A particle in a polyomino of 13 squares

· · A · · ·
· · B · · ·
· C D E F G
H I J K L ·
M · · · · ·

A to M are unit squares. Bound the lowest eigenvalue λ of the continuum −∇² in the lettered region, with ψ = 0 on its walls. Is the five-point finite-difference eigenvalue a bound here?

Bounds are rounded outwards (lower ones down, upper ones up). Gaps and percentages come from the printed bounds.

Enlarging the region lowers λ, so the enclosing 6×5 box gives λ ≥ π²(1/36 + 1/25) ≥ 0.6689. Rounding it into a disc of the same area 13 also lowers it (Faber–Krahn), so λ ≥ 2.4048²π/13 ≥ 1.397. Along a wall-to-wall chord of length ℓ, the kinetic energy is at least π²/ℓ² per unit probability. Summed over the axis-parallel chords through a point, 1/ℓ² is 1/25 + 1/16 = 41/400 in D and J; 1/25 + 1/4 = 29/100 in C, E, F, H, I, K and L; 1/25 + 1 = 26/25 in G; 1/16 + 1 = 17/16 in A and B; 1/4 + 1 = 5/4 in M. So λ ≥ 41π²/400 ≥ 1.011.

The inscribed 4×2 rectangle CDEFIJKL gives λ ≤ 5π²/16 ≤ 3.085. A better trial state mixes the normalized ground states of two rectangles, each extended by zero: u₁ on CDEFIJKL (4×2, level 3.085) and u₂ on ABDJ (1×4, level 10.49). Where they overlap, (∫uᵢuⱼ, ∫∇uᵢ·∇uⱼ) is (0.347, 0.430) for u₁u₂. These are rounded to the safe side, and ψ = 10u₁ + u₂ has ∫ψ² ≥ 107.94 and ∫|∇ψ|² ≤ 327.59, so λ ≤ 3.035.

Hersch's method gives each shared edge its own number p, and adds p∫ψ² over that edge to the energy on one side and −p∫ψ² on the other, which changes nothing in total. Each square then separates into intervals with these Robin coefficients at their ends (∞ at walls), and λ is at least the lowest square's level. The table gives each interval's two coefficients and its ground state, with rounded constants and coordinates measured within the square, and adds up the exact levels, each rounded down.

square | x ends: ground state | y ends: ground state | level ≥
A | (∞, ∞): sin(πx) | (−2.7, ∞): sinh(2.67(1−y)) | 9.869 − 7.153 = 2.716
B | (∞, ∞): sin(πx) | (−2.67, 2.7): sinh(2.67(1−y) + 2.6) | 9.869 − 7.129 = 2.740
C | (∞, −0.88): sin(0.593x) | (−0.05, ∞): sin(1.54(1−y)) | 0.351 + 2.366 = 2.717
D | (0.88, 0.42): cos(1.07x − 0.69) | (0.16, 2.67): sin(1.26(1−y) + 0.44) | 1.135 + 1.580 = 2.715
E | (−0.42, 0.77): sin(0.154(1−x) + 0.20) | (0.12, ∞): sin(1.64(1−y)) | 0.023 + 2.701 = 2.724
F | (−0.77, 2.7): sinh(0.301(1−x) + 0.11) | (0.18, ∞): sin(1.68(1−y)) | −0.091 + 2.814 = 2.723
G | (−2.7, ∞): sinh(2.67(1−x)) | (∞, ∞): sin(πy) | −7.153 + 9.869 = 2.716
H | (∞, −1.86): sinh(1.75x) | (2.7, ∞): sin(2.41(1−y)) | −3.067 + 5.819 = 2.752
I | (1.86, −0.57): sin(0.400x + 0.21) | (∞, 0.05): sin(1.60y) | 0.160 + 2.566 = 2.726
J | (0.57, 0.09): cos(0.761x − 0.64) | (∞, −0.16): sin(1.46y) | 0.578 + 2.136 = 2.714
K | (−0.09, 0.78): cos(0.708x + 0.13) | (∞, −0.12): sin(1.49y) | 0.500 + 2.221 = 2.721
L | (−0.78, ∞): sin(0.795(1−x)) | (∞, −0.18): sin(1.45y) | 0.631 + 2.093 = 2.724
M | (∞, ∞): sin(πx) | (∞, −2.7): sinh(2.67y) | 9.869 − 7.153 = 2.716

Hence λ ≥ 2.714, set by J. Subdividing tightens this. Each row below uses the optimal p on its grid for the lower bound, and Rayleigh–Ritz with piecewise biquadratic functions for the upper one. Graded parts grow as 1:3:5:… from both ends.

parts per side | numbers p | functions | lower | upper | gap/upper | time
1 | 15 | 31 | 2.720 | 2.887 | 5.8% | 20 ms
2 equal | 82 | 165 | 2.763 | 2.859 | 3.4% | 50 ms
4 equal | 372 | 745 | 2.804 | 2.850 | 1.6% | 30 ms
8 equal | 1576 | 3153 | 2.825 | 2.847 | 0.77% | 0.2 s
8 graded | 1576 | 3153 | 2.8349 | 2.8444 | 0.33% | 0.3 s
16 graded | 6480 | 12961 | 2.8412 | 2.8440 | 0.098% | 0.8 s

The certificate's 2.714 closes 91% of the gap between Faber–Krahn's 1.397 and the upper bound 2.8440.

On a box, the five-point Laplacian always underestimates λ. On this region it gives, in floating point:

spacing | inner points | eigenvalue | verdict
1/2 | 31 | 2.8422 | inside the enclosure
1/3 | 85 | 2.8668 | too high
1/4 | 165 | 2.8680 | too high
1/6 | 403 | 2.8632 | too high
1/8 | 745 | 2.8589 | too high
1/12 | 1741 | 2.8539 | too high
1/16 | 3153 | 2.8511 | too high
1/24 | 7225 | 2.8484 | too high

So it is not a lower bound here.